The lowest energy per electron in the attractive Hubbard model on the two-leg ladder

Spin-½ electrons move on an infinite one-dimensional lattice with sites A and B in each cell. Each cell's bonds, with the far end's cell offset in brackets, are of two types:
  α (legs): A–A(1), B–B(1), with t = 1
  β (rungs): A–B, with t = 0.5
Each site has three bonds.

  H = −Σ_bonds t T_ij + Σ_sites U d_i,

with T_ij = Σ_σ (c†_iσ c_jσ + h.c.), n_i = n_i↑ + n_i↓ and d_i = n_i↑ n_i↓. Here U = −1. What is the least x = x_c for which H + xN ≥ 0 at every electron number N? Then −x_c is the infimum of the energy per electron.

Bounds are rounded outwards (lower ones down, upper ones up), and Lanczos's values of Δ up; a tiny safety margin can shift even round values. Percentages come from the printed bounds.

A lower bound on x_c. A pair of energy Δ shows that x_c ≥ −Δ/2. At wave number k the one-electron levels solve ε² + (4 cos k)ε + 1.75 + 2 cos 2k = 0. Apply c†_A↑ c†_A↓ + c†_B↑ c†_B↓, summed over the cells R with phase exp(ikR) at k = 0, to the empty lattice. Lanczos's recursion from this state has the diagonal elements −1, 0, 0, 0, 0 and squared couplings 9, 64/9, 71/9, 396/71. Two vectors give Δ = −0.5 − √(0.25 + 9) ≤ −3.5413, and further ones −4.3368, −4.7319 and −4.8824.
A larger basis has every configuration, up to translation, that H reaches in a few steps from a pair within one site. With 96 of them, the lowest Δ is about −5.033 at k = 0, −4.899 at π/6, −4.506 at π/3, −3.884 at π/2, −3.083 at 2π/3, −2.196 at 5π/6 and −1.618 at π. At k = 0 the proved bounds are:
steps | configurations | x_c is at least
1 | 8 | 1.7706
2 | 16 | 2.2065
3 | 24 | 2.3737
4 | 32 | 2.4419
6 | 48 | 2.4915
9 | 72 | 2.5111
12 | 96 | 2.5166
One electron at k = 0 has energy at most −2.5000, so x_c ≥ 2.5, which is no better.

An upper bound. Spread the terms of one cell of H + xN over equivalent places in a cluster operator h, or in several (I, II, …). The whole is then a positive sum of symmetric copies of these, so if the empty state is lowest in each, it is an exact ground state. The table has the least x for which this was proved, with each type of term's total shared equally and with the shares optimized. In equal sharing, each of several clusters counts once for every symmetric copy that it has per cell. All sites are equivalent. Sites are named by position, so B1 is site B of cell 1.
row | sites | bonds | equal weights | optimized | excess over 2.5166 | seconds
(a) | A0 A1; A0 B0 | 1α; 1β | 3.261 | 2.763 | 9.8% | <0.1
(b) | A0 B0 A1 | 1α 1β | 3.341 | 2.683 | 6.6% | <0.1
(c) | A0 B0 A1 B1 | 2α 2β | 2.650 | 2.650 | 5.3% | <0.1
(d) | A0 A1 B1 A2 | 2α 1β | 3.191 | 2.641 | 4.9% | <0.1
(e) | A0 B0 A1 B1 A2 | 3α 2β | 2.804 | 2.617 | 4.0% | 0.2
(f) | A0 B0 A1 B1 A2 B2 | 4α 3β | 2.735 | 2.601 | 3.4% | 0.2
(g) | A0 B0 A1 B1 A2 B2 A3 | 5α 3β | 2.790 | 2.587 | 2.8% | 1
(h) | A0 B0 A1 B1 A2 B2 A3 B3 | 6α 4β | 2.750 | 2.577 | 2.4% | 3

Row (a), with sites numbered from 1 as listed, has bonds α 12 in I and β 12 in II. At x = 2.77, take
  h on I = −2 T_12 − 1.6(d_1 + d_2)/2 + 4.43(n_1 + n_2)/2.
  h on II = −0.5 T_12 − 0.4(d_1 + d_2)/2 + 1.11(n_1 + n_2)/2.
With 1, 2, … electrons the lowest levels are all positive: about 0.22, 0.01, 3.85, 7.26 on I; 0.06, 0.005, 0.97, 1.82 on II. So x_c ≤ 2.77. The table's 2.763 has a separate certificate, not shown, with less rounded coefficients.

Row (b) has bonds α 13, β 12. At x = 2.69, take
  h = −2 T_13 − 0.5 T_12 − 1.364 d_1 + 0.31 d_2 − 0.946 d_3 + 2.869 n_1 + 0.287 n_2 + 2.224 n_3.
The levels are all positive: about 0.04, 0.01, 0.56, 1.24, 5.32, 8.76. So x_c ≤ 2.69. The table's 2.683 has a separate certificate.

Row (c) has bonds α 13 24, β 12 34. At x = 2.65, take
  h = −2(T_13 + T_24)/2 − 0.5(T_12 + T_34)/2 − 2(d_1 + d_2 + d_3 + d_4)/4 + 5.3(n_1 + n_2 + n_3 + n_4)/4.
The levels are all positive: about 0.08, 0.0006, 0.46, 0.77, 2.61, 4.30, 6.53, 8.60. So x_c ≤ 2.65.

Row (e) has bonds α 13 24 35, β 12 34. At x = 2.62, take
  h = −1.072 T_13 + 0.018 T_24 − 0.946 T_35 − 0.098 T_12 − 0.402 T_34 − 0.45 d_1 + 0.084 d_2 − 1.172 d_3 − 0.141 d_4 − 0.321 d_5 + 1.227 n_1 + 0.023 n_2 + 2.64 n_3 + 0.377 n_4 + 0.973 n_5.
The levels are all positive: about 0.002, 0.003, 0.04, 0.14, 0.58, 0.93, 1.90, 2.67, 5.86, 8.48. So x_c ≤ 2.62. The table's 2.617 has a separate certificate.

Row (h) is best, and equal weights reach only 2.65. Result: 2.5166 ≤ x_c ≤ 2.577. So no larger complex can lie more than 0.0604 per electron below the best of the trial states. The upper bound comes from row (h), by a separate certificate that is not shown.